Free energy of the hard-core lattice gas on the stacked Lieb lattice

The infinite stacked Lieb lattice has sites A, B and C in each cell (x,y,z). The bonds are A–A(0,0,1), A–B, A–B(−1,0,0), A–C, A–C(0,−1,0), B–B(0,0,1), C–C(0,0,1) and their translates, where a bare letter means cell 0. Each site holds n = 0 or 1 particles. The Boltzmann weight has a factor (1 − nᵢnⱼ) for each bond and (1/4)^nᵢ for each site. Z sums these weights on a box of N sites with free boundaries. Bound p = lim (ln Z)/N, which is −βf per site.

Bounds are rounded outwards (lower ones down, upper ones up). Gaps and percentages come from the printed numbers.

Label sublattices by z mod 2, and give the states 0, 1 independent probabilities (4/5, 1/5) on A₀, B₁ and C₁; (1, 0) on A₁, B₀ and C₀, which breaks no exclusion. By Gibbs–Bogoliubov, p is at least any state's entropy plus its mean log weight, here 0.2502 + (1/10) ln(1/4), so p ≥ 0.1115.

Order the sites by z, then y, then x, then letter, and write the weight as a product of one factor W per site, which depends on that site and on a few earlier ones, its shield. Summing over the last site turns its W into a number R(shield), and so on backwards, so each site multiplies Z by between min R and max R. Moving a positive factor from some sites in one W to their translates in another leaves p unchanged, and can make R more even. Each site is numbered 0, and its shield 1, 2, … is the first k of its list, but always includes those before the semicolon, with which it interacts.
A: B(−1,0,0), C(0,−1,0), A(0,0,−1); C(0,0,−1), B(0,0,−1), C(1,−1,0), A(0,1,−1), A(1,0,−1), A(−1,0,0), A(0,−1,0), B(0,1,−1), C(1,0,−1)
B: A, B(0,0,−1); C(1,−1,0), A(1,0,−1), C(1,0,−1), B(1,0,−1), C(2,−1,0), A(1,1,−1), A(2,0,−1), C(0,−1,0), B(−1,0,0), A(1,−1,0)
C: A, C(0,0,−1); A(0,1,−1), B(0,1,−1), C(0,1,−1), B(−1,1,−1), C(−1,0,0), A(1,1,−1), A(0,2,−1), B, A(−1,1,−1), B(−1,0,0)
States that break an exclusion within the shield cannot occur, and are left out.

With nothing moved, only the sites that interact with site 0 matter.
A: W = (1 − n₀n₁)(1 − n₀n₂)(1 − n₀n₃) · (1/4)^n₀, so R(000) = 1 + 1/4 = 5/4, and otherwise R = 1.
B: W = (1 − n₀n₁)(1 − n₀n₂) · (1/4)^n₀, so R(00) = 1 + 1/4 = 5/4, R(01) = R(10) = R(11) = 1.
C: W = (1 − n₀n₁)(1 − n₀n₂) · (1/4)^n₀, so R(00) = 1 + 1/4 = 5/4, R(01) = R(10) = R(11) = 1.
Hence 1 × 1 × 1 ≤ e^(3p) ≤ 5/4 × 5/4 × 5/4, and 0.000 ≤ p ≤ 0.224.

At k = 2, move factors from 3 of A to 0 of A; 1 of A to 0 of B; 2 of A to 0 of C; 1 of B to 0 of A; 2 of B to 0 of B; 1 of C to 0 of A and 2 of C to 0 of C.
A: W = (1 − n₀n₁)(1 − n₀n₂)(1 − n₀n₃) · (1/4)^n₀ · (16/17)^(n₀ − n₁ − n₂ − n₃) · (10/11)^(2n₀), so R(000) = 1 + 0.194 = 1.194, R(001) = R(010) = R(100) = 1.063, R(011) = R(101) = R(110) = 1.129, R(111) = 1.199.
B: W = (1 − n₀n₁)(1 − n₀n₂) · (1/4)^n₀ · (16/17)^n₀ · (11/10)^(−n₀ + n₁ + n₂), so R(00) = 1 + 40/187 = 227/187, R(01) = R(10) = 11/10, R(11) = 121/100.
C: W = (1 − n₀n₁)(1 − n₀n₂) · (1/4)^n₀ · (16/17)^n₀ · (11/10)^(−n₀ + n₁ + n₂), so R(00) = 1 + 40/187 = 227/187, R(01) = R(10) = 11/10, R(11) = 121/100.
Hence, rounding outwards, 1.062 × 11/10 × 11/10 ≤ e^(3p) ≤ 1.200 × 227/187 × 227/187, and 0.083 ≤ p ≤ 0.191.

At k = 5, move factors from 3 of A to 0 of A; 1 of B to 0 of A; 2 of B to 0 of B; 1 of C to 0 of A; 2 of C to 0 of C; 1,2 of B to 0,5 of A and 1,2 of C to 0,4 of A.
A: With the exclusion already obeyed on 3–4 and 3–5, W = (1 − n₀n₁)(1 − n₀n₂)(1 − n₀n₃) · (1/4)^n₀ · (5/6)^(3n₀ − n₀n₄ − n₀n₅ − n₃), so R(00000) = 1 + 125/864 = 989/864, R(00001) = R(00010) = 1 + 25/144 = 169/144, R(00011) = 1 + 5/24 = 29/24, R(00100) = R(01100) = R(10100) = R(11100) = 6/5, and otherwise R = 1.
B: With the exclusion already obeyed on 2–4 and 4–5, W = (1 − n₀n₁)(1 − n₀n₂) · (1/4)^n₀ · (6/5)^(−n₀ + n₁ − n₁n₂ + n₂), so R(00000) = R(00001) = R(00010) = R(00100) = R(00101) = R(00110) = 1 + 5/24 = 29/24, and otherwise R = 6/5.
C: With the exclusion already obeyed on 2–3, 3–4 and 3–5, W = (1 − n₀n₁)(1 − n₀n₂) · (1/4)^n₀ · (6/5)^(−n₀ + n₁ − n₁n₂ + n₂), so R(00000) = R(00001) = R(00010) = R(00011) = R(00100) = 1 + 5/24 = 29/24, and otherwise R = 6/5.
Hence 1 × 6/5 × 6/5 ≤ e^(3p) ≤ 29/24 × 29/24 × 29/24, and 0.121 ≤ p ≤ 0.190.

Next, arbitrary moved factors are optimized for each side separately, the lower one by a local search. The upper bound is then the Markov entropy decomposition, which replaces the entropy per site by that of a site given its shield. Gaps are relative to Δ ≈ 0.164, the midpoint of the best bounds.
k | shield states | p ≥ | p ≤ | gap/Δ | time
2 | 16 | 0.159 | 0.189 | 18% | 0.07 s
3 | 22 | 0.159 | 0.181 | 13% | 0.08 s
4 | 34 | 0.1600 | 0.1693 | 5.7% | 0.1 s
5 | 58 | 0.1608 | 0.1647 | 2.4% | 0.1 s
6 | 110 | 0.1624 | 0.1647 | 1.4% | 0.1 s
8 | 320 | 0.1634 | 0.1647 | 0.79% | 0.2 s
10 | 738 | 0.16345 | 0.16424 | 0.48% | 0.9 s
12 | 1,892 | 0.16349 | 0.16398 | 0.30% | 3 s

Adding B(0,0,−1) for A, C(1,0,−1) for B and C(0,1,−1) for C at k = 5 divides the gap by 2.4, while adding C(1,−1,0) for B and A(0,1,−1) for C at k = 3 removes 27% of it. The Bethe approximation, 0.16333, lies 0.098% of Δ below the best lower bound. At k = 8, the upper bound is 0.224 with nothing moved, 0.1883 with one-site factors, 0.1648 with pairs and 0.1647 with triples, as with all factors.

The local distribution that attains the k = 12 upper bound has, uncertified, ⟨nᵢ⟩ = 0.118, against 0.100 in the product state. With the weight (1/4)^(nᵢ) changed to w^(nᵢ), w = 5/21 gives p ≤ 0.15829 and w = 21/80 gives p ≤ 0.16983. As p is convex in ln w, with slope ⟨nᵢ⟩, chords to p ≥ 0.16349 prove 0.106 ≤ ⟨nᵢ⟩ ≤ 0.130, averaged over sites. For the entropy s = p − ⟨nᵢ⟩ ln(1/4) that means 0.310 ≤ s ≤ 0.345, out of ln 2 = 0.693.